Density-matrix bounds for KSH as K–S–H bends, (6e, 8o)

The model geometry is Cs, with these bond lengths in Å: K–S 2.82; S–H 1.35. Angle: H–S–K 96°. From there the angle K–S–H is set to θ = 75°, 90°, 105°, 120°, 135°, 150°, 165° and 180°. At each point H is the Coulomb Hamiltonian of 6 electrons in the 8 natural orbitals of a ¹A′ CASSCF/def2-SVP solution, with 15 inner orbitals (12 a′, 3 a″) kept full. This finite model is defined by its integrals in double precision, and its lower bounds say nothing about the continuum.

Orbitals at 90° (Cs labels; main atomic weights; outer means beyond the valence shells):
1 (a″): S 3pπ
2 (a′): on S; S 3p 81%, S 3s 9%
3 (a′): σ(S–H); S 3p 61%, H 1s 33%
4 (a′): σ*(S–H); H 1s 44%, S 3p 40%
5 (a″), 6 (a′), 7 (a′), 8 (a′): outer S d

E(θ) is H's lowest singlet eigenvalue, in millihartree (mEh) from −997.099 hartree. The correlation energy will mean its depth below the restricted Hartree–Fock solution of H that is reached from Φ, the closed-shell determinant of these orbitals with most weight in that state. How do the lower bounds hold up along this path, and do MP2 or coupled cluster fall below them?

Energy bounds are rounded outwards (lower ones down, upper ones up), and MP2, CCSD and CCSD(T) energies towards E. The bounds' gaps, and the percentages that follow, come from the printed numbers.

⟨H⟩ is linear in the one- and two-electron density matrices (the moments), so its minimum under conditions that every state obeys is a lower bound, here certified in interval arithmetic. The minimizing moments are called the optimum. With annihilators a, occupations n = a†a and their total N, ⟨B†B⟩ ≥ 0 for any linear combination B of monomials aa (D), a†a† (Q) or a†a (G). For aaa (T1) or a†aa (T2), the three-electron terms cancel in ⟨B†B + BB†⟩ ≥ 0. The moments are spin-invariant, and obey the sum rules ⟨X(N − 6)⟩ = ⟨XS_z⟩ = 0 for X = 1 or a†a.

Full CI gives the trial state Ψ (¹A′), which is numerically exact, so the gaps below are the lower bounds' own slack.
θ | natural occupations | weight of Φ | correlation energy | E ≤
75° | 1.98 1.97 1.97 0.03 0.02 0.01 0.01 0.01 | 0.96 | 65.6 | −63.927
90° | 1.98 1.97 1.97 0.03 0.01 0.01 0.01 0.01 | 0.96 | 65.7 | −65.648
105° | 1.98 1.97 1.97 0.03 0.01 0.01 0.01 0.01 | 0.96 | 65.6 | −65.677
120° | 1.98 1.97 1.97 0.03 0.01 0.01 0.01 0.01 | 0.96 | 65.3 | −64.623
135° | 1.98 1.97 1.97 0.03 0.01 0.01 0.01 0.01 | 0.96 | 64.8 | −62.968
150° | 1.98 1.98 1.97 0.03 0.01 0.01 0.01 0.01 | 0.96 | 64.2 | −61.135
165° | 1.98 1.98 1.97 0.03 0.01 0.01 0.01 0.01 | 0.96 | 63.4 | −59.488
180° | 1.98 1.98 1.97 0.03 0.01 0.01 0.01 0.01 | 0.97 | 62.9 | −58.525

Lower bounds, with each gap as a share of the correlation energy:
θ | DQ | DQG | DQG+T1 | DQG+T1+T2
75° | −278 (326%) | −73.98 (15%) | −69.03 (7.8%) | −64.057 (0.20%)
90° | −278 (323%) | −75.71 (15%) | −70.76 (7.8%) | −65.777 (0.20%)
105° | −275 (319%) | −75.67 (15%) | −70.78 (7.8%) | −65.803 (0.19%)
120° | −271 (316%) | −74.52 (15%) | −69.72 (7.8%) | −64.746 (0.19%)
135° | −266 (313%) | −72.78 (15%) | −68.06 (7.9%) | −63.088 (0.19%)
150° | −260.6 (311%) | −70.85 (15%) | −66.20 (7.9%) | −61.250 (0.18%)
165° | −255.1 (309%) | −69.01 (15%) | −64.49 (7.9%) | −59.599 (0.18%)
180° | −249.3 (303%) | −67.39 (14%) | −63.39 (7.7%) | −58.626 (0.16%)
mean seconds | 0.2 | 0.4 | 1 | 6.7

Next is the DQG optimum, uncertified. An eigenvalue is the least value of a condition's mean square over B with coefficients of norm 1 (– if above −10⁻⁵).
θ | DQG gap | largest difference from Ψ's occupations | T1 eigenvalue | T2 eigenvalue | gap closed by T1
75° | 10.053 | 0.0076 | −0.0059 | −0.0094 | 49%
90° | 10.062 | 0.0076 | −0.0058 | −0.0094 | 49%
105° | 9.993 | 0.0074 | −0.0056 | −0.0090 | 49%
120° | 9.897 | 0.0071 | −0.0054 | −0.0086 | 48%
135° | 9.812 | 0.0069 | −0.0051 | −0.0082 | 48%
150° | 9.715 | 0.0067 | −0.0049 | −0.0079 | 48%
165° | 9.522 | 0.0065 | −0.0048 | −0.0077 | 47%
180° | 8.865 | 0.0061 | −0.0048 | −0.0075 | 45%

At 90°, where the DQG gap is largest in mEh, Ψ has the leading weights |22200000⟩ 0.963, |22020000⟩ 0.0087, |11201100⟩ 0.0024 (digits are occupations of that point's natural orbitals, in order). The DQG optimum violates T1, for example on orbitals 1 [S 3pπ], 2 [on S], 3 [σ(S–H)] and 5, 7 [outer S d]. Take B₁ = a₅↑a₃↑a₂↑ and B₂ = a₇↑a₂↑a₁↑ (braces are anticommutators).
rounded mean of | Ψ | DQG
{B₁†, B₁} = n₂↑n₃↑n₅↑ + (1−n₂↑)(1−n₃↑)(1−n₅↑) = 1 − n₂↑ − n₃↑ − n₅↑ + n₂↑n₃↑ + n₂↑n₅↑ + n₃↑n₅↑ | 0.0045 | 0.0055
{B₂†, B₂} = n₁↑n₂↑n₇↑ + (1−n₁↑)(1−n₂↑)(1−n₇↑) | 0.0018 | 0.0004
{B₁†, B₂} = −[n₂↑ + (1−n₂↑)]a†₃↑a†₅↑a₇↑a₁↑ = −a†₃↑a†₅↑a₇↑a₁↑ | −0.0019 | −0.0034
In the last column the cross term's size exceeds the Cauchy–Schwarz limit √(0.0055×0.0004) = 0.0015. For B = B₁ + 2B₂, ⟨B†B + BB†⟩ = 0.0055 + 4×0.0004 − 4×0.0034 = −0.0065, against 0.0041 in Ψ. Alone, this 2×2 block gives E ≥ −75.59, closing 1.2% of the gap.

That optimum also violates T2, for example on orbitals 1 [S 3pπ], 2 [on S], 3 [σ(S–H)], 4 [σ*(S–H)] and 5, 7 [outer S d]. Take B₁ = a†₁↑a₄↑a₂↑, B₂ = a†₅↑a₇↑a₄↑ and B₃ = a†₁↑a₄↑a₃↑.
rounded mean of | Ψ | DQG
{B₁†, B₁} = (1−n₁↑)n₂↑n₄↑ + n₁↑(1−n₂↑)(1−n₄↑) = n₁↑ − n₁↑n₂↑ − n₁↑n₄↑ + n₂↑n₄↑ | 0.00905 | 0.00857
{B₂†, B₂} = n₄↑(1−n₅↑)n₇↑ + (1−n₄↑)n₅↑(1−n₇↑) | 0.00768 | 0.00674
{B₃†, B₃} = (1−n₁↑)n₃↑n₄↑ + n₁↑(1−n₃↑)(1−n₄↑) | 0.00560 | 0.00221
{B₁†, B₂} = −[n₄↑ + (1−n₄↑)]a†₂↑a†₅↑a₇↑a₁↑ = −a†₂↑a†₅↑a₇↑a₁↑ | 0.00070 | 0.00119
{B₁†, B₃} = [(1−n₁↑)n₄↑ − n₁↑(1−n₄↑)]a†₂↑a₃↑ = −(n₁↑ − n₄↑)a†₂↑a₃↑ | 0.00200 | 0.00277
{B₂†, B₃} = −[n₄↑ + (1−n₄↑)]a†₁↑a†₇↑a₅↑a₃↑ = −a†₁↑a†₇↑a₅↑a₃↑ | −0.00186 | −0.00337
For B = B₁ − B₂ − 2B₃, the last column gives ⟨B†B + BB†⟩ = 0.00857 + 0.00674 + 4×0.00221 − 2×0.00119 − 4×0.00277 − 4×0.00337 = −0.00279, against 0.02229 in Ψ. Alone, this 3×3 block gives E ≥ −75.69, closing 0.2% of the gap.

At 180°, Ψ has the leading weights |22200000⟩ 0.966, |22020000⟩ 0.0098, |11201100⟩ 0.0034. The DQG optimum violates T2, for example on orbitals 1, 2 [S 3pπ], 4 [σ*(S–H)] and 6 [outer S d]. Take B₁ = a†₄↓a₆↑a₁↑ and B₂ = a†₄↓a₄↑a₂↑.
rounded mean of | Ψ | DQG
{B₁†, B₁} = n₁↑(1−n₄↓)n₆↑ + (1−n₁↑)n₄↓(1−n₆↑) = n₄↓ − n₁↑n₄↓ + n₁↑n₆↑ − n₄↓n₆↑ | 0.0028 | 0.0027
{B₂†, B₂} = n₂↑n₄↑(1−n₄↓) + (1−n₂↑)(1−n₄↑)n₄↓ | 0.0026 | 0.0003
{B₁†, B₂} = [(1−n₄↓) + n₄↓]a†₁↑a†₆↑a₄↑a₂↑ = a†₁↑a†₆↑a₄↑a₂↑ | −0.0016 | −0.0026
In the last column the cross term's size exceeds the Cauchy–Schwarz limit √(0.0027×0.0003) = 0.0009. For B = B₁ + B₂, ⟨B†B + BB†⟩ = 0.0027 + 0.0003 − 2×0.0026 = −0.0022, against 0.0022 in Ψ. Alone, this 2×2 block, the better of two tried, gives E ≥ −67.28, closing 1.2% of the gap.

MP2, CCSD (iterated from the CISD amplitudes) and CCSD(T) are floating-point values for the same H, on the restricted Hartree–Fock solution that Φ relaxes to.
θ | HOMO–LUMO gap (hartree) | MP2 | CCSD | CCSD(T)
75° | 0.73 | −51.4 | −63.52 | −63.808
90° | 0.73 | −53.1 | −65.25 | −65.529
105° | 0.73 | −53.0 | −65.29 | −65.560
120° | 0.73 | −51.9 | −64.24 | −64.508
135° | 0.73 | −50.3 | −62.60 | −62.856
150° | 0.73 | −48.5 | −60.77 | −61.025
165° | 0.73 | −46.9 | −59.13 | −59.384
180° | 0.74 | −46.3 | −58.22 | −58.431
All the values shown lie above the upper bounds, and so above E.

One point's lower bound and another's upper bound enclose E(180°) − E(105°), which the trial energies put at 7.152.
conditions | at least | at most | width over that
DQG | −67.39 − (−65.677) = −1.713 | −58.525 − (−75.67) = 17.145 | 264%
DQG+T1 | −63.39 − (−65.677) = 2.287 | −58.525 − (−70.78) = 12.255 | 139%
DQG+T1+T2 | −58.626 − (−65.677) = 7.051 | −58.525 − (−65.803) = 7.278 | 3.2%
Even the last rung cannot show that 105° is lower than 90°.